A lower bound from overlapping impurity models for an acyclic C₁₄H₁₆ non-Kekulé diradical in the Hubbard model

The molecule is C₁₄H₁₆, with the SMILES [CH2]C=CC(C=CC(=C)C([CH2])=C)=CC=C. Its 14 carbons, numbered in that order, have one π orbital each, and the 13 bonds are 1–2–…–8, 9–10, 12–13–14, 4–12, 7–9 and 9–11. The Hamiltonian is H = −t Σ hᵢⱼ + U Σ nᵢ↑nᵢ↓, where hᵢⱼ = Σσ (c†ᵢσ cⱼσ + h.c.) hops along a bond. Here t = 1 and U = 2, so energies are in units of t.

We bound E₀, the lowest energy of this finite lattice model with 14 π electrons, by writing H as small impurity models plus free electrons.

Bounds are rounded outwards (lower ones down, upper ones up). Gaps and their percentages come from the printed numbers.

The Hückel levels are ±2.152, ±1.945, ±1.414, ±1.268, ±0.896, ±0.421 and 0 (twice), so 14 free electrons leave an open shell, with two in the two orbitals at 0. The best determinant found, with Sᶻ = 1, gives −9.905 and a matrix-product state of bond dimension 320 gives E₀ ≤ −10.721. The difference, 0.816, serves as the correlation energy.

Let P be the spin-summed density matrix of free electrons at a temperature τ. For τ = 0.5, the best of seven tried for single atoms, the chemical potential is 0.00 and the occupations, each rounded from its full value, are 1.97, 1.96, 1.89, 1.85, 1.71, 1.40, 1.00 (×2), 0.60, 0.29, 0.15, 0.11, 0.04 and 0.03. In P, atom i is tied to just one other orbital, its bath fᵢ ∝ Σ Pᵢⱼcⱼ over j ≠ i. Since 2n↑n↓ = (n − 1)² + (n − 1), we take from H, for each atom, the two-orbital piece (nᵢ − 1)² − vΣσ(c†ᵢσfᵢσ + h.c.), with fᵢ normalized. What remains has no interaction, and the lowest energies of all the parts add up to a lower bound, although the fᵢ overlap. A piece's lowest energy is 0.5 − √(0.25 + 4v²). Below, fᵢ is row i of 100P, rounded and without its smallest entries, for the first of the equivalent atoms; v is tuned; and the slack is the piece's mean in the symmetry-averaged trial state less its bound.

atoms | fᵢ ∝ | v | energy ≥ | slack
1, 14 | 65c₂ − 10c₄ | 0.28 | −0.2508 | 0.088
2, 13 | 65c₁ + 55c₃ − 8c₁₂ − 7c₅ | 0.76 | −1.1002 | 0.057
3, 12 | 55c₂ + 50c₄ − 8c₆ − 8c₁₃ | 0.35 | −0.3603 | 0.130
4 | 50c₃ + 50c₁₂ + 49c₅ − 10c₁ − 10c₁₄ − 7c₇ | 0.63 | −0.8556 | 0.079
5 | 59c₆ + 49c₄ − 11c₈ − 7c₂ − 7c₁₃ − 6c₉ | 0.45 | −0.5296 | 0.073
6 | 59c₅ + 49c₇ − 8c₃ − 8c₁₂ − 7c₁₀ − 7c₁₁ | 0.49 | −0.6002 | 0.081
7 | 60c₈ + 49c₆ + 40c₉ − 7c₄ | 0.61 | −0.8185 | 0.070
8 | 60c₇ − 11c₅ − 10c₁₀ − 10c₁₁ | 0.33 | −0.3281 | 0.061
9 | 57c₁₀ + 57c₁₁ + 40c₇ − 6c₅ | 0.94 | −1.4454 | 0.075
10, 11 | 57c₉ − 10c₈ − 7c₆ | 0.24 | −0.1932 | 0.102

The 14 pieces add up to at least −8.3864. H's one-body matrix less theirs has eigenvalues e = ±0.906, ±0.576, ±0.210, ±0.142, ±0.032, ±0.0002 and 0 (twice), and the remainder is Σ e(n − 1) over those orbitals. With 14 electrons Σ e(n − 1) is at least −3.733, so E₀ ≥ −3.733 − 8.3864 = −12.1194. The 14 pieces' slacks add up to 1.193, which is 85% of the 1.3984 between this and the upper bound.

With P unrounded, τ sets how far the baths reach. A piece can also be a bond with its baths (orthogonalized to it and each other), any one-body terms and tuned shares of U. Each bound is found and verified in about 0.2 s for atoms and 1.2 s for bonds, and gaps are shares of the correlation energy.

τ | neighbours' share of Σ Pᵢⱼ², i ≠ j | E₀ ≥ from 14 atoms | gap | E₀ ≥ from 13 bonds | gap
0.1 | 89% | −12.517 | 220% | −11.293 | 70%
0.2 | 92% | −12.325 | 197% | −11.277 | 68%
0.3 | 94% | −12.175 | 178% | −11.247 | 64%
0.5 | 97% | −12.126 | 172% | −11.167 | 55%
0.7 | 99% | −12.208 | 182% | −11.143 | 52%
1 | 99.5% | −12.355 | 200% | −11.178 | 56%
2 | >99.9% | −12.557 | 225% | −11.266 | 67%

At τ = 0.7, the 15 connected triples with their baths (up to six orbitals, 41 s) give E₀ ≥ −10.903, a gap of 22%. Without baths, the bounds and gaps are −16.192 (670%) for atoms, −14.233 (430%) for bonds, −12.393 (205%) for triples and −11.225 (62%) for connected sets of four. At best, −10.903 ≤ E₀ ≤ −10.721. At other U, the best of those temperatures give:

U | best determinant | E₀ ≤ | τ | E₀ ≥ from atoms | gap | τ | E₀ ≥ from bonds | gap
4 | −6.039 | −7.359 | 1 | −9.343 | 150% | 1 | −7.891 | 40%
8 | −3.191 | −4.220 | 2 | −5.925 | 166% | 2 | −4.640 | 41%